Quantum free energy of scalar vibrations on the star (3.12.12) lattice at T = 1/4

The infinite star (3.12.12) lattice has sites A to F in each cell (r₁,r₂). The bonds are A–B, A–C, A–F(0,−1), B–C, B–E(−1,0), C–D, D–E, D–F, E–F and their translates, where a bare letter means cell 0. Each site has one displacement u, with mass 1. Bonds have energy ½κ(u − u′)², with κ = 1 on every bond. With ħ and Boltzmann's constant 1, bound W, the excess of the quantum over the classical free energy per mode.

Bounds are rounded outwards (lower ones down, upper ones up), and the gaps between them come from the printed numbers.

W is the mean of g = T ln(sinh y/y), y = 2√x, over the eigenvalues x = ω² of D, the matrix of force constants. As a sum of T ln(1 + x/ν²) over Matsubara frequencies ν, g(x) has derivatives of alternating sign. The largest absolute row sum of D is 6, so x ≤ 6.

Summing the squares in a row of Dᵏ gives the diagonal of D²ᵏ.
D²: 3² + 3×1² = 12; D⁴: 12² + 6² + 2×5² + 4×1² = 234; D⁶: 52² + 32² + 2×23² + 4×8² + 6×1² = 5048; D⁸: 234² + 164² + 2×106² + 4×49² + 2×11² + 4×10² + 8×1² = 114378.

For k = 0, 1, …, the moments mₖ = ⟨xᵏ⟩ begin 1, 3, 12, 52, 234, 1078, 5048, 23922. The means of (6 − x)xᵏ begin 3, 6, 20, 78, 326, 1420.

A Gauss, Radau or Lobatto rule replaces the spectrum by a few weighted nodes with the same moments up to order K, fixing none, one or both ends of x's range as nodes. The others are the roots of a polynomial that is orthogonal under the weight which vanishes at those ends. The rule integrates a Hermite interpolant of g, whose remainder has one sign, so rules with a node at 0 give lower bounds and the others upper bounds.
K = 1: Lobatto gives (1/2) g(0) + (1/2) g(6), so W ≥ 0.327.
   Gauss gives g(3), so W ≤ 0.382.
K = 2: Radau gives (1/4) g(0) + (3/4) g(4), so W ≥ 0.3600.
   Radau gives (3/4) g(2) + (1/4) g(6) ≈ 0.20476 + 0.16355, so W ≤ 0.3684.
K = 3: Lobatto gives (1/5) g(0) + (27/40) g(10/3) + (1/8) g(6) ≈ 0 + 0.28055 + 0.08177, so W ≥ 0.3623.
   Gauss, from the roots of 3x² − 16x + 12, gives 0.4055 g((8 − 2√7)/3) + 0.5945 g((8 + 2√7)/3) ≈ 0.0550 + 0.3090, so W ≤ 0.3640.
K = 4: Radau, from the roots of 6x² − 39x + 52, gives (7/52) g(0) + 0.3646 g((39 − √273)/12) + 0.50078 g((39 + √273)/12) ≈ 0 + 0.09415 + 0.26912, so W ≥ 0.36327.
   Radau, from the roots of 12x² − 57x + 34, gives 0.34633 g((57 − 7√33)/24) + 0.597218 g((57 + 7√33)/24) + (7/124) g(6) ≈ 0.037165 + 0.289522 + 0.036930, so W ≤ 0.36362.
K = 5: Lobatto, from the roots of 17x² − 99x + 109, gives (73/654) g(0) + 0.31779 g((99 − √2389)/34) + 0.54040857 g((99 + √2389)/34) + (23/762) g(6) ≈ 0 + 0.066749 + 0.276887 + 0.019746, so W ≥ 0.363382.
   Gauss, from the roots of 7x³ − 57x² + 122x − 46, gives 0.268229 g(0.477213) + 0.330831 g(2.87360) + 0.4009402 g(4.792040) ≈ 0.0201204 + 0.1220043 + 0.2213406, so W ≤ 0.363466.
K = 6: Radau, from the roots of x³ − 9x² + 23x − 14, gives (1/14) g(0) + 0.248767 g(0.885092) + 0.326495 g(3.25410) + 0.35331 g(4.8608) ≈ 0 + 0.033138 + 0.133115 + 0.197182, so W ≥ 0.363435.
   Radau, from the roots of 73x³ − 555x² + 1085x − 368, gives 0.2483964 g(0.427329) + 0.2885454 g(2.550942) + 0.4511411 g(4.62447) + (23/1930) g(6) ≈ 0.016780 + 0.096528 + 0.242348 + 0.007796, so W ≤ 0.363452.

Gaps are relative to the last row's midpoint, W ≈ 0.363.
K | W ≥ | W ≤ | gap/W
6 | 0.363435 | 0.363452 | 0.0047%
7 | 0.3634392 | 0.3634430 | 0.0010%
8 | 0.36344128 | 0.36344217 | 0.00025%
9 | 0.36344156 | 0.36344181 | 6.9×10⁻⁵%
These rules and 20 exact moments took 0.1 s. The Wigner–Kirkwood series begins 1/2 − 4/15 + 832/2835 − 208/525 ≈ 0.1306, with growing terms from the second on. Over a range of T, K = 8 gives:
T | W ≥ | W ≤
1 | 0.121097 | 0.121098
1/2 | 0.223571 | 0.223572
1/4 | 0.363441 | 0.363443
1/8 | 0.502676 | 0.502771
1/16 | 0.61233 | 0.61318

Doubling the mass of every A changes the moments to 1, 11/4, 83/8, 687/16, 5947/32, …, and K = 9 then gives 0.33762076 ≤ W′ ≤ 0.33762102. The reduced isotopic partition-function ratio r per A has ln r = 6(W − W′)/T, so 0.619692 ≤ ln r ≤ 0.619706, where Bigeleisen and Mayer's first-order formula gives 1.00.